Bound states of a waveguide link with two leads

· · A · · · · · ·
· B C D E · · · ·
F G H · I J · · ↑
K · · · · L M N O
P · · · · Q · · ↓
· · · · · R · · ·

A to R are unit squares. Each arrow continues its row or column to infinity. With hard walls, bound the eigenvalues λₙ of −∇² below the continuum.

Bounds are rounded outwards (lower ones down, upper ones up). Gaps and binding energies come from the printed numbers.

The leads are 1 wide, so the continuum's edge is π² = 9.869604. Cutting off the leads and separating these pieces, with Neumann conditions on all sides that aren't entirely wall, can only lower any level that lies below the edge:

piece | size | hard on | levels/π²
A | 1×1 | left, right, top | too high: 1 + (1/2)² = 5/4
BG | 1×2 | bottom, top | 0 + (1/2)² = 1/4; too high: 0 + 1 = 1
CH | 1×2 | bottom | 0 + (1/4)² = 1/16; 0 + (3/4)² = 9/16; too high: 1 + (1/4)² = 17/16
D | 1×1 | bottom, top | too high: 0 + 1 = 1
E | 1×1 | right, top | (1/2)² + (1/2)² = 1/2; too high: (1/2)² + (3/2)² = 5/2
F | 1×1 | left, top | (1/2)² + (1/2)² = 1/2; too high: (1/2)² + (3/2)² = 5/2
IJ | 2×1 | left, right | (1/2)² + 0 = 1/4; too high: 1 + 0 = 1
KP, QR | 1×2 | left, right, bottom | too high: 1 + (1/4)² = 17/16
L | 1×1 | left | (1/2)² + 0 = 1/4; too high: (1/2)² + 1 = 5/4
MN | 2×1 | bottom, top | too high: 0 + 1 = 1
O | 1×1 | right | (1/2)² + 0 = 1/4; too high: (1/2)² + 1 = 5/4

With eight values below 1, at most eight levels lie there. Hard walls around BCGH (2×2, with 1/2) prove at least one.

Cut each lead off. A hard wall at the cut raises the levels. A Robin wall with the coefficient κ = √(t − ε), where t is that lead's threshold, can only lower any level that lies below the energy ε. With ε at the edge, finite elements (Lehmann–Goerisch from below, Ritz from above) bracket the count:

lead kept, in widths | Robin levels ≥ | hard levels ≤ | count | time
0 | 4.175, 6.158, 7.478, 7.943, 8.740, 9.843, 10.91 | 4.176, 7.477, 7.944, 8.737, 9.844, 10.79 | 5 to 6 | 0.5 s
1/2 | 4.175, 7.453, 7.596, 7.943, 8.741, 9.843, 10.91 | 4.176, 7.474, 7.944, 8.501, 8.766, 9.846, 10.93 | 6 | 0.5 s
3/2 | 4.175, 7.469, 7.913, 7.952, 8.743, 9.843, 10.44 | 4.176, 7.471, 7.937, 7.984, 8.746, 9.845, 10.92 | 6 | 0.5 s

Putting ε at each level gives the lower bounds below, and trial tails that decay at the rate κ give the upper ones. Binding is the edge minus the upper bound.

n | κ | lower | upper | binding/edge | gap/binding
1 | 2.385 | 4.17561 | 4.17565 | 57.7% | 0.00070%
2 | 1.548 | 7.47007 | 7.47037 | 24.3% | 0.013%
3 | 1.392 | 7.92889 | 7.92938 | 19.7% | 0.025%
4 | 1.38 | 7.96249 | 7.96302 | 19.3% | 0.028%
5 | 1.06 | 8.74428 | 8.74465 | 11.4% | 0.033%
6 | 0.1579 | 9.84411 | 9.84458 | 0.25% | 1.9%

So exactly six levels lie below the edge. The maps give the trial probabilities in percent (uncertified), with the sign of ψ, or ± where both signs matter.

n = 1, with under 1% in the leads:
 ·  ·  1  ·  ·  ·  ·  ·  ·
 · 21 34  1 <1  ·  ·  ·  ·
 1 22 20  · <1 <1  ·  ·  ·
<1  ·  ·  ·  · <1 <1 <1 <1
<1  ·  ·  ·  · <1  ·  ·  ·
 ·  ·  ·  ·  · <1  ·  ·  ·

n = 2, with under 1% in the leads:
  ·   ·  <1   ·   ·   ·   ·   ·   ·
  ·  <1  <1  +1  +5   ·   ·   ·   ·
 <1  <1  <1   · +12 +23   ·   ·   ·
 <1   ·   ·   ·   · +42 +10  +1  +1
 <1   ·   ·   ·   ·  +5   ·   ·   ·
  ·   ·   ·   ·   ·  <1   ·   ·   ·

n = 3, with 9% in the leads:
  ·   ·  −3   ·   ·   ·   ·   ·   ·
  ·  ±2 −17  −6  −2   ·   ·   ·   ·
 +7 +16  ±1   ·  −1  <1   ·   ·   ·
 +2   ·   ·   ·   ·  +1  +1  +7 +25
 <1   ·   ·   ·   ·  <1   ·   ·   ·
  ·   ·   ·   ·   ·  <1   ·   ·   ·

n = 4, with 13% in the leads:
  ·   ·  +2   ·   ·   ·   ·   ·   ·
  ·  ±2 +13  +4  <1   ·   ·   ·   ·
 −6 −12  ±1   ·  <1  −1   ·   ·   ·
 −1   ·   ·   ·   ·  −2  <1  +9 +34
 <1   ·   ·   ·   ·  <1   ·   ·   ·
  ·   ·   ·   ·   ·  <1   ·   ·   ·

n = 5, with under 1% in the leads:
  ·   ·  <1   ·   ·   ·   ·   ·   ·
  ·  <1  −2  +6 +29   ·   ·   ·   ·
 +3  +2  <1   · +27  +4   ·   ·   ·
 +1   ·   ·   ·   · −15  −6  <1  <1
 <1   ·   ·   ·   ·  −5   ·   ·   ·
  ·   ·   ·   ·   ·  <1   ·   ·   ·

n = 6, with under 1% in the leads:
  ·   ·  +4   ·   ·   ·   ·   ·   ·
  ·  −2 +10  +5  <1   ·   ·   ·   ·
+34  ±6  −5   ·  −2  −1   ·   ·   ·
+25   ·   ·   ·   ·  +1  <1  <1  <1
 +4   ·   ·   ·   ·  +1   ·   ·   ·
  ·   ·   ·   ·   ·  <1   ·   ·   ·